Certified bond orders and spin correlations of [5]dendralene in the Hubbard model

The molecule is C₁₀H₁₂, with the SMILES C=CC(=C)C(=C)C(=C)C=C. Its 10 carbons, numbered in that order, have one π orbital each, and the nine bonds are 1–2–3–4, 5–6, 7–8, 9–10, 3–5, 5–7 and 7–9. The Hamiltonian is H = −t Σ hᵢⱼ + U Σ nᵢ↑nᵢ↓, where hᵢⱼ = Σσ (c†ᵢσ cⱼσ + h.c.) hops along a bond. Here t = 1 and U = 4, so energies are in units of t.

Consider the lowest state of this finite lattice model with 10 π electrons and total spin S = Sᶻ = 0, or the equal mixture if there are several. We bound its expectation values of 11 local operators X, such as h₁₂, n₄↑n₄↓ and S₁·S₂. A bond's order is ⟨hᵢⱼ⟩/2.

Bounds are rounded outwards (lower ones down, upper ones up). Ratios and percentages come from the printed numbers.

The Hückel levels are ±2.189, ±1.618, ±1, ±0.618 and ±0.457, so 10 free electrons close a shell below a gap of 0.914. Atom by atom, the frontier orbitals are (0.26, 0.12, −0.21, −0.45, 0.24, 0.53, −0.21, −0.45, 0.12, 0.26) at −0.457 and (0.26, −0.12, −0.21, 0.45, −0.24, 0.53, −0.21, 0.45, −0.12, 0.26) at 0.457. A Lanczos vector of spin 0 over 63,504 determinants shows that the lowest singlet has ⟨H⟩ ≤ −5.3047, against −4.1669 for the best determinant found, a correlation energy of 1.1378. So that singlet's ⟨X⟩ lies between the least and greatest values over all moments that obey its ceiling on ⟨H⟩, make ⟨A†B⟩ a positive semidefinite matrix, and have ⟨A†Z⟩ = 0 for Z = Σnᵢ − 10 and the total Sᶻ and S⁺. They are also invariant under spin rotations, particle–hole conjugation and the symmetry (1↔10, 2↔9, 3↔7, 4↔8). A and B run over 1, cᵢσ, nᵢ, nᵢ↑nᵢ↓, cᵢ↑cᵢ↓ and the spins Sᵢ and the families below, together with adjoints, spin-rotated images and i ↔ j.

level | added | moments | ⟨H⟩ ≥ | room under the ceiling | room/correlation energy | seconds for all X
1 | nᵢ↓cᵢ↑ on the 10 atoms | 152 | −5.9957 | 0.6910 | 61% | 2.4
2 | Sᶻᵢcⱼ↑ + S⁻ᵢcⱼ↓ on the 9 bonds; Sᶻᵢcₖ↑ + S⁻ᵢcₖ↓ on the 11 pairs i, k two bonds apart | 473 | −5.3973 | 0.0926 | 8.1% | 9.1
3 | c†c and cc on all 45 pairs (the D, Q and G conditions); nᵢcⱼ↑ on the 9 bonds; c†ⱼ↓cᵢ↑cᵢ↓ on the 9 bonds | 1493 | −5.3576 | 0.0529 | 4.6% | 110
4 | stationarity conditions, ⟨[H, A†B]⟩ = 0, true of any eigenstate, for A and B of the form cᵢ↑ or nᵢ↓cᵢ↑ | 1493 | −5.3490 | 0.0443 | 3.9% | 120

Each end of each interval on ⟨X⟩ has its own verified certificate.

X | free electrons | level 1 | level 2 | level 3 | level 4 | symmetry-averaged trial state
h₁₂ | 1.813 | [0.41, 1.82] | [1.02, 1.56] | [1.094, 1.504] | [1.218, 1.370] | 1.323
h₂₃ | 0.825 | [0.11, 1.49] | [0.42, 1.00] | [0.468, 0.904] | [0.552, 0.799] | 0.657
h₃₄ | 1.650 | [0.30, 1.71] | [0.89, 1.46] | [0.981, 1.405] | [1.091, 1.295] | 1.235
h₃₅ | 0.756 | [0.08, 1.28] | [0.43, 0.96] | [0.474, 0.877] | [0.539, 0.782] | 0.631
h₅₆ | 1.675 | [−0.07, 1.88] | [0.75, 1.54] | [0.883, 1.478] | [1.035, 1.329] | 1.243
h₁₂ − h₃₅ | 1.057 | [−0.51, 1.38] | [0.22, 0.98] | [0.341, 0.915] | [0.504, 0.787] | 0.692
n₃↑n₃↓ | 0.250 | [0.036, 0.228] | [0.083, 0.154] | [0.0903, 0.1441] | [0.1103, 0.1242] | 0.1161
n₄↑n₄↓ | 0.250 | [0.003, 0.170] | [0.038, 0.108] | [0.0460, 0.0988] | [0.0617, 0.0786] | 0.0723
S₁·S₂ | −0.308 | [−0.73, 0.73] | [−0.624, −0.427] | [−0.612, −0.469] | [−0.586, −0.496] | −0.557
S₂·S₄ | 0.000 | [−0.72, 0.72] | [−0.08, 0.17] | [0.004, 0.158] | [0.023, 0.150] | 0.104
S₃·S₅ | −0.054 | [−0.70, 0.70] | [−0.27, −0.01] | [−0.233, −0.046] | [−0.218, −0.059] | −0.124

Level 1 proves that the interaction lowers ⟨n₄↑n₄↓⟩ and that the interaction lowers ⟨n₃↑n₃↓⟩. Level 2 proves that bond 1–2 has a higher order than 3–5 and that the interaction lowers ⟨S₁·S₂⟩. Level 3 proves that the spins on atoms 2 and 4 are ferromagnetically correlated. Subtracting level 4's intervals of h₁₂ and h₃₅ would give [0.436, 0.831], 1.40 times as wide as bounding the difference itself. Stationarity narrows the intervals by 15% for S₃·S₅ up to 74% for n₃↑n₃↓.

A worse trial state raises the ceiling. At level 3 the interval for h₃₅ then grows like this:

ceiling raised by | room | interval | width/√room
0 | 0.0529 | [0.474, 0.877] | 1.8
0.05 | 0.1029 | [0.393, 0.950] | 1.7
0.2 | 0.2529 | [0.234, 1.084] | 1.7
0.8 | 0.8529 | [−0.106, 1.309] | 1.5

From the first row to the third, the width goes as the room to the power 0.48, near the ½ expected if the least energy at fixed ⟨X⟩ is quadratic in ⟨X⟩.